One electron in SO₄⁴⁷⁺, with neighbouring nuclei 0.8 bohr apart

Nuclei of charges 8, 8, 16, 8 and 8 are fixed in that order on a line, 0.8 bohr apart. In atomic units and in the continuum, an electron has h = −∇²/2 − Σ Zₖ/rₖ. Bound its lowest level E.

Final and intermediate bounds are rounded outwards (lower ones down, upper ones up), with their coefficients rounded in the safe direction. Gaps come from the printed bounds.

1. The united atom. With kinetic shares 1/6, 1/6, 1/3, 1/6, 1/6, h is an average of atoms of charge 48, so E ≥ −48²/2 = −1152.

2. A ball around each nucleus. For any vector field F, −∇² ≥ div F − F². Take F outward, of size Z(1 − x²) with x = r/a, in disjoint balls of radius a, and zero outside. In a ball that leaves the potential −W, with W ≤ Z²(1 − x²)²/2 + 2Zx/a + Σ Zₖ/(dₖ − ax), summed over the other nuclei at distances dₖ. That sum is convex, so it lies below its chord. The resulting quartic is convex for x ≥ 0.6, and below that x² − x⁴/2 ≥ 0.82x². Outside the balls the attraction is harmonic, so it peaks on a surface, where it's below W. Hence E ≥ −max W.
Nuclei 1 and 5, a = 0.36: the chord runs from 8/0.8 + 16/1.6 + 8/2.4 + 8/3.2 ≤ 25.84 to 8/0.44 + 16/1.24 + 8/2.04 + 8/2.84 ≤ 37.83, so
W ≤ 57.84 + 56.44x − 64x² + 32x⁴ ≤ max(57.84 + 56.44²/(4·52.48), 82.28) ≤ 82.3.
Nuclei 2 and 4, a = 0.36: the chord runs from 24/0.8 + 8/1.6 + 8/2.4 ≤ 38.34 to 24/0.44 + 8/1.24 + 8/2.04 ≤ 64.92, so
W ≤ 70.34 + 71.03x − 64x² + 32x⁴ ≤ max(70.34 + 0.6·71.03 − 0.36·52.48, 109.37) ≤ 109.4.
Nucleus 3, a = 0.44: the chord runs from 16/0.8 + 16/1.6 = 30 to 16/0.36 + 16/1.16 ≤ 58.24, so
W ≤ 158 + 101.0x − 256x² + 128x⁴ ≤ max(158 + 101.0²/(4·209.92), 131) ≤ 170.2.
So E ≥ −170.2.

3. A trial state. Put e^(−s) at nucleus 3, with s = 16r. Its kinetic energy is (1/2)·16², and its potential is 16·v(s), with v = 1/s − (1/s + 1)e^(−2s).
Charge 16 at the centre: v = 1.
Charge 16 at distance 0.8: s = 12.8 and v ≥ 0.078124.
Charge 16 at distance 1.6: s = 25.6 and v ≥ 0.039062.
So E ≤ (1/2)·16² − 16·(16 + 16·0.078124 + 16·0.039062) ≤ −157.9.

Result: −170.2 ≤ E ≤ −157.9. Relative to the trial state's total binding, 157.9, the gaps are 630% (united atom) and 7.8% (balls). The nuclei repel by 384/0.8 + 320/1.6 + 128/2.4 + 64/3.2 ≥ 753.3, so the total is at least 583.1, above the −128 of separated nuclei.

Second case. Nuclei of charges 8, 8, 16, 8 and 8 are fixed in that order on a line, 1.65 bohr apart.

1. The united atom. As in the last case.

2. A ball around each nucleus.
Nuclei 1 and 5, a = 0.7425: the chord runs from 8/1.65 + 16/3.3 + 8/4.95 + 8/6.6 ≤ 12.53 to 8/0.9075 + 16/2.5575 + 8/4.2075 + 8/5.8575 ≤ 18.34, so
W ≤ 44.53 + 27.36x − 64x² + 32x⁴ ≤ max(44.53 + 27.36²/(4·52.48), 39.89) ≤ 48.1.
Nuclei 2 and 4, a = 0.7425: the chord runs from 24/1.65 + 8/3.3 + 8/4.95 ≤ 18.59 to 24/0.9075 + 8/2.5575 + 8/4.2075 ≤ 31.48, so
W ≤ 50.59 + 34.44x − 64x² + 32x⁴ ≤ max(50.59 + 34.44²/(4·52.48), 53.03) ≤ 56.3.
Nucleus 3, a = 0.9075: the chord runs from 16/1.65 + 16/3.3 ≤ 14.55 to 16/0.7425 + 16/2.3925 ≤ 28.24, so
W ≤ 142.55 + 48.96x − 256x² + 128x⁴ ≤ max(142.55 + 48.96²/(4·209.92), 63.51) ≤ 145.5.
So E ≥ −145.5.

3. A trial state. Put e^(−s) at nucleus 3, with s = 16r. Its kinetic energy is (1/2)·16², and its potential is 16·v(s), with v = 1/s − (1/s + 1)e^(−2s).
Charge 16 at the centre: v = 1.
Charge 16 at distance 1.65: s = 26.4 and v ≥ 0.037878.
Charge 16 at distance 3.3: s = 52.8 and v ≥ 0.018939.
So E ≤ (1/2)·16² − 16·(16 + 16·0.037878 + 16·0.018939) ≤ −142.5.

Result: −145.5 ≤ E ≤ −142.5. Relative to the trial state's total binding, 142.5, the gaps are 708% (united atom) and 2.1% (balls). The nuclei repel by 384/1.65 + 320/3.3 + 128/4.95 + 64/6.6 ≥ 365.2, so the total is at least 219.7, above the −128 of separated nuclei.

Third case. Nuclei of charges 8, 8, 16, 8 and 8 are fixed in that order on a line, 2 bohr apart.

1. The united atom. As in the last case.

2. A ball around each nucleus.
Nuclei 1 and 5, a = 0.9: the chord runs from 8/2 + 16/4 + 8/6 + 8/8 ≤ 10.34 to 8/1.1 + 16/3.1 + 8/5.1 + 8/7.1 ≤ 15.13, so
W ≤ 42.34 + 22.57x − 64x² + 32x⁴ ≤ max(42.34 + 22.57²/(4·52.48), 32.91) ≤ 44.8.
Nuclei 2 and 4, a = 0.9: the chord runs from 24/2 + 8/4 + 8/6 ≤ 15.34 to 24/1.1 + 8/3.1 + 8/5.1 ≤ 25.97, so
W ≤ 47.34 + 28.41x − 64x² + 32x⁴ ≤ max(47.34 + 28.41²/(4·52.48), 43.75) ≤ 51.2.
Nucleus 3, a = 1.1: the chord runs from 16/2 + 16/4 = 12 to 16/0.9 + 16/2.9 ≤ 23.30, so
W ≤ 140 + 40.40x − 256x² + 128x⁴ ≤ max(140 + 40.40²/(4·209.92), 52.4) ≤ 142.0.
So E ≥ −142.

3. A trial state. Put e^(−s) at nucleus 3, with s = 16r. Its kinetic energy is (1/2)·16², and its potential is 16·v(s), with v = 1/s − (1/s + 1)e^(−2s).
Charge 16 at the centre: v = 1.
Charge 16 at distance 2: s = 32 and v ≥ 0.031249.
Charge 16 at distance 4: s = 64 and v ≥ 0.015624.
So E ≤ (1/2)·16² − 16·(16 + 16·0.031249 + 16·0.015624) ≤ −139.9.

Result: −142 ≤ E ≤ −139.9. Relative to the trial state's total binding, 139.9, the gaps are 723% (united atom) and 1.5% (balls). A Gaussian basis gives −140.0 (uncertified), 2 above the lower bound and 0.1 below the upper. The nuclei repel by 384/2 + 320/4 + 128/6 + 64/8 ≥ 301.3, so the total is at least 159.3, above the −128 of separated nuclei.